The order of the low levels of two electrons on five charges 5/4 (regular pentagon, R = 1.5 bohr)

Two electrons move in the continuum around fixed point charges: X(1), X(2), X(3), X(4) and X(5) go round a regular pentagon of side R, where R = 1.5. In atomic units Ĥ = h₁ + h₂ + 1/r₁₂, with h = −∇²/2 − (5/4)/r_X(1) − (5/4)/r_X(2) − (5/4)/r_X(3) − (5/4)/r_X(4) − (5/4)/r_X(5). Energies omit the Coulomb energy among the centres, 5·(25/16)/1.5 + 5·(25/16)/2.427 ≈ 8.427. The point group is D5h, with X(1) at (1.28, 0, 0) and the others placed by symmetry. Levels are numbered 1¹A₁′, 2¹A₁′, … in each sector. How much of their order can be proved?

Bounds are rounded outwards (lower ones down, upper ones up). Gaps come from the printed numbers.

The states of h below −0.92 are counted by the eigenvalues above 1 of its Birman–Schwinger kernel. Expanding that in 1425 Sturmians, with a bound on the rest, shows that eigenvalue number 29 is at most 0.971, so there are only 28: 5×a₁′ + 4×e₁′ + 3×a₂″ + 3×e₂′ + 2×e₁″ + e₂″. Gaussian orbitals |i⟩ approximate those, and e₂′ + 2×a₁′ + e₁″ + e₁′ more allow for correlation. Bounds on their residuals prove h ≥ Σ eᵢ|i⟩⟨i| − 0.92(1 − P), where P projects on all 36. These are the main ones used below, with their radius about the centre of charge and their e:

orbital | √⟨r²⟩ | e
1a₁′ | 1.28 | −4.007
1e₁′ | 1.54 | −3.288
1a₂″ | 1.79 | −2.412
1e₂′ | 1.84 | −2.373
2a₁′ | 2.2 | −2.057
1e₁″ | 2.3 | −1.762
3a₁′ | 2.4 | −1.738
2e₁′ | 3.0 | −1.595

Without repulsion a configuration has its bare energy, the sum of its e. A state with an electron outside P is only known to lie above −4.007 − 0.92 = −4.927, a ceiling on every bound from these orbitals. Bazley's projection restores part of the repulsion: by Cauchy–Schwarz, 1/r₁₂ is at least the operator that is (Q r₁₂ Q)⁻¹ on a set Q of configurations and 0 elsewhere, so that replacement lowers every level. Here Q holds all 1296 products, and the true Ĥ in the same space gives upper bounds (31 s). Each gap is relative to the level's distance below the one-electron ion at −4.007.

level | leading configuration (uncertified) | its bare energy | lower | upper | gap
1¹A₁′ | (1a₁′)² 96% | −4.007 − 4.007 = −8.014 | −7.338 | −7.315 | 0.70%
1³E₁′ | 1a₁′ 1e₁′ 99% | −4.007 − 3.288 = −7.295 | −6.805 | −6.797 | 0.29%
1¹E₁′ | 1a₁′ 1e₁′ 95% | −4.007 − 3.288 = −7.295 | −6.548 | −6.501 | 1.9%
1¹E₂′ | (1e₁′)² 71% | −3.288 − 3.288 = −6.576 | −6.093 | −6.087 | 0.29%
1³A₂′ | (1e₁′)² 99% | −3.288 − 3.288 = −6.576 | −6.054 | −6.041 | 0.64%
1³A₂″ | 1a₁′ 1a₂″ 98% | −4.007 − 2.412 = −6.419 | −5.931 | −5.915 | 0.84%
2¹A₁′ | (1e₁′)² 91% | −3.288 − 3.288 = −6.576 | −5.914 | −5.860 | 2.9%
1³E₂′ | 1a₁′ 1e₂′ 98% | −4.007 − 2.373 = −6.380 | −5.879 | −5.856 | 1.2%
1¹A₂″ | 1a₁′ 1a₂″ 95% | −4.007 − 2.412 = −6.419 | −5.848 | −5.809 | 2.2%
2¹E₂′ | 1a₁′ 1e₂′ 66% | −4.007 − 2.373 = −6.380 | −5.711 | −5.632 | 4.9%
1³A₁′ | 1a₁′ 2a₁′ 96% | −4.007 − 2.057 = −6.064 | −5.618 | −5.609 | 0.56%
3¹A₁′ | 1a₁′ 2a₁′ 87% | −4.007 − 2.057 = −6.064 | −5.536 | −5.510 | 1.7%
1¹E₁″ | 1a₁′ 1e₁″ 74% | −4.007 − 1.762 = −5.769 | −5.372 | −5.361 | 0.81%
1³E₁″ | 1a₁′ 1e₁″ 90% | −4.007 − 1.762 = −5.769 | −5.352 | −5.338 | 1.1%
2³A₁′ | 1a₁′ 3a₁′ 95% | −4.007 − 1.738 = −5.745 | −5.329 | −5.314 | 1.1%
4¹A₁′ | 1a₁′ 3a₁′ 90% | −4.007 − 1.738 = −5.745 | −5.312 | −5.287 | 2.0%
2³E₂′ | 1e₁′ 1e₂′ 94% | −3.288 − 2.373 = −5.661 | −5.270 | −5.260 | 0.80%
2³E₁′ | 1a₁′ 2e₁′ 96% | −4.007 − 1.595 = −5.602 | −5.252 | −5.241 | 0.89%
2¹E₁′ | 1a₁′ 2e₁′ 86% | −4.007 − 1.595 = −5.602 | −5.241 | −5.230 | 0.90%
2³E₁″ | 1e₁′ 1a₂″ 91% | −3.288 − 2.412 = −5.700 | −5.209 | −5.191 | 1.5%

The same calculation puts every other level at −5.165 or above, so exactly 5·1 + 5·2 + 4·3 + 6·6 = 63 states lie lower, counting each level's spin and spatial degeneracy. The proved order is 1¹A₁′ < 1³E₁′ < 1¹E₁′ < 1¹E₂′ < 1³A₂′ < 1³A₂″ < {2¹A₁′, 1³E₂′} < 1¹A₂″ < 2¹E₂′ < 1³A₁′ < 3¹A₁′ < 1¹E₁″ < 1³E₁″ < 2³A₁′ < 4¹A₁′ < 2³E₂′ < {2³E₁′, 2¹E₁′} < 2³E₁″, with overlapping enclosures in braces. Repulsion puts 1³A₂″ below 2¹A₁′, although 1a₁′ 1a₂″ starts 0.157 above (1e₁′)².

Separate Temple–Lehmann bounds with correlated Gaussians narrow 1¹A₁′ to [−7.3187418, −7.3186906], 1³E₁′ to [−6.798364, −6.798190] and 1¹E₁′ to [−6.5091235, −6.5090704].

Where one configuration makes up at least half of both a triplet and a singlet of the same symmetry, the best of these enclosures test Hund's rule. The means are those of the pure configuration in each spin:

configuration | levels | ⟨r₁₂⟩ | ⟨1/r₁₂⟩ | singlet − triplet | lower level
1a₁′ 1e₁′ | 1³E₁′, 1¹E₁′ | 2.20, 1.49 | 0.511, 0.874 | [0.2890665, 0.2892936] | triplet
1a₁′ 1a₂″ | 1³A₂″, 1¹A₂″ | 2.19, 1.90 | 0.523, 0.666 | [0.067, 0.122] | triplet
1a₁′ 1e₂′ | 1³E₂′, 2¹E₂′ | 2.12, 2.03 | 0.541, 0.680 | [0.145, 0.247] | triplet
1a₁′ 2a₁′ | 1³A₁′, 3¹A₁′ | 2.42, 2.31 | 0.485, 0.626 | [0.073, 0.108] | triplet
1a₁′ 1e₁″ | 1³E₁″, 1¹E₁″ | 2.50, 2.47 | 0.463, 0.505 | [−0.034, −0.009] | singlet
1a₁′ 3a₁′ | 2³A₁′, 4¹A₁′ | 2.58, 2.56 | 0.445, 0.480 | [0.002, 0.042] | triplet
1a₁′ 2e₁′ | 2³E₁′, 2¹E₁′ | 3.10, 3.08 | 0.382, 0.425 | [0.000, 0.022] | undecided